Two-photon Rabi model with a Kerr term: fourth level of a sector

A doublet (σz = ±1, σ₊ = σ₋† = |↑⟩⟨↓|) couples to an untruncated oscillator a. In units of a's quantum,
H = a†a + 0.25σz + 0.1a†²a² + 0.2(a² + a†²)(σ₊ + σ₋).
Enclose the fourth-lowest eigenvalue E among the states that H connects to |0,↓⟩ (no quanta).

Bounds are rounded outwards (lower ones down, upper ones up). Gaps and percentage errors come from the printed numbers.

a²σ₊ annihilates |0,↓⟩, and a†²σ₊ and a†²σ₋ alternately generate |0,↓⟩, |2,↑⟩, |4,↓⟩, |6,↑⟩, |8,↓⟩, …. In this chain d(n) = ⟨n|H|n⟩ and β(n) = ⟨n−1|H|n⟩², counting sites from 0.
|4j,↓⟩: d(2j) = 4j − 0.25 + 0.1(4j)(4j−1) = 1.6j² + 3.6j − 0.25, β(2j) = 0.04(4j)(4j−1).
|4j+2,↑⟩: d(2j+1) = (4j+2) + 0.25 + 0.1(4j+2)(4j+1) = 1.6j² + 5.2j + 2.45, β(2j+1) = 0.04(4j+2)(4j+1).
Thus d = −0.25, 2.45, 4.95, 9.25, 13.35, 19.25, 24.95, 32.45, … and β = 0, 0.08, 0.48, 1.2, 2.24, 3.6, 5.28, 7.28, ….

For any weight q > 0, a link can lower the energy by at most qψ(n)² + (β/q)ψ(n−1)², by a completed square. So H ≥ diag R, with R(n) = d(n) − q(n) − β(n+1)/q(n+1) and q(0) = 0. For the tail, q(2j) = 0.4(4j) and q(2j+1) = 0.8(4j+2) give
R(2j) = 1.6j² + 3.6j − 0.25 − 0.4(4j) − 0.05(4j+1) = 1.6j² + 1.8j − 0.3,
R(2j+1) = 1.6j² + 5.2j + 2.45 − 0.8(4j+2) − 0.1(4j+3) = 1.6j² + 1.6j + 0.55.
Beyond site 6, R(n) ≥ R(7) = 19.75 ≥ x = 8.991, so there the pivots of H − x, eliminated inwards by p(n) = d(n) − x − β(n+1)/p(n+1), are at least q(n). From q(7) = 11.2, rounding down:
p(6): 15.959 − 7.28/11.2 → 15.309
p(5): 10.259 − 5.28/15.309 → 9.914
p(4): 4.359 − 3.6/9.914 → 3.995
p(3): 0.259 − 2.24/3.995 → −0.302
p(2): −4.041 + 1.2/0.302 → −0.068
p(1): −6.541 + 0.48/0.068 → 0.517
p(0): −9.241 − 0.08/0.517 → −9.396
With three negative pivots, Sylvester's law of inertia allows at most three levels below x, so E ≥ 8.991.

Cutting the chain after site 6 can only raise each level (Ritz). At x = 8.993, rounding up:
p(6): 15.957 → 15.957
p(5): 10.257 − 5.28/15.957 → 9.927
p(4): 4.357 − 3.6/9.927 → 3.995
p(3): 0.257 − 2.24/3.995 → −0.303
p(2): −4.043 + 1.2/0.303 → −0.082
p(1): −6.543 + 0.48/0.082 → −0.689
p(0): −9.243 + 0.08/0.689 → −9.126
Four are negative, so E < 8.993.

Likewise, with more digits and enough sites to converge, for levels 1 to 5:
level | uncoupled | lower | upper
1 | −0.25 | −0.2804 | −0.2803
2 | 2.45 | 2.2882 | 2.2883
3 | 4.95 | 4.8591 | 4.8592
4 | 9.25 | 8.9917 | 8.9918
5 | 13.35 | 13.2739 | 13.2740
Levels 1 and 2 stay at least 2.56 apart.

Levels 3 to 5 have the mean spacing D ≈ 4.21. Each row is a separate certificate, whose pivots keep more digits than the worked ones.
last site kept | lower (pivots) | upper (chain cut there) | gap/D | time
3 | 8.86 | 9.52 | 0.16 | 3 ms
4 | 8.981 | 9.031 | 0.012 | 3 ms
5 | 8.9882 | 8.9932 | 0.0012 | 3 ms
6 | 8.991718 | 8.991778 | 1.4e-5 | 4 ms
7 | 8.9917482 | 8.9917502 | 4.8e-7 | 4 ms
8 | 8.991749772 | 8.991749784 | 2.9e-9 | 4 ms

The uncertified eigenvector's largest weights are 81.8% on |6,↑⟩, 11.5% on |8,↓⟩ and 6.2% on |4,↓⟩, with ⟨a†a⟩ ≈ 6.12 and ⟨σz⟩ ≈ 0.646. Second-order perturbation theory about site 3 gives 9.25 + 1.2/4.3 − 2.24/4.1 ≈ 8.9827, which is too low by 0.21% of D.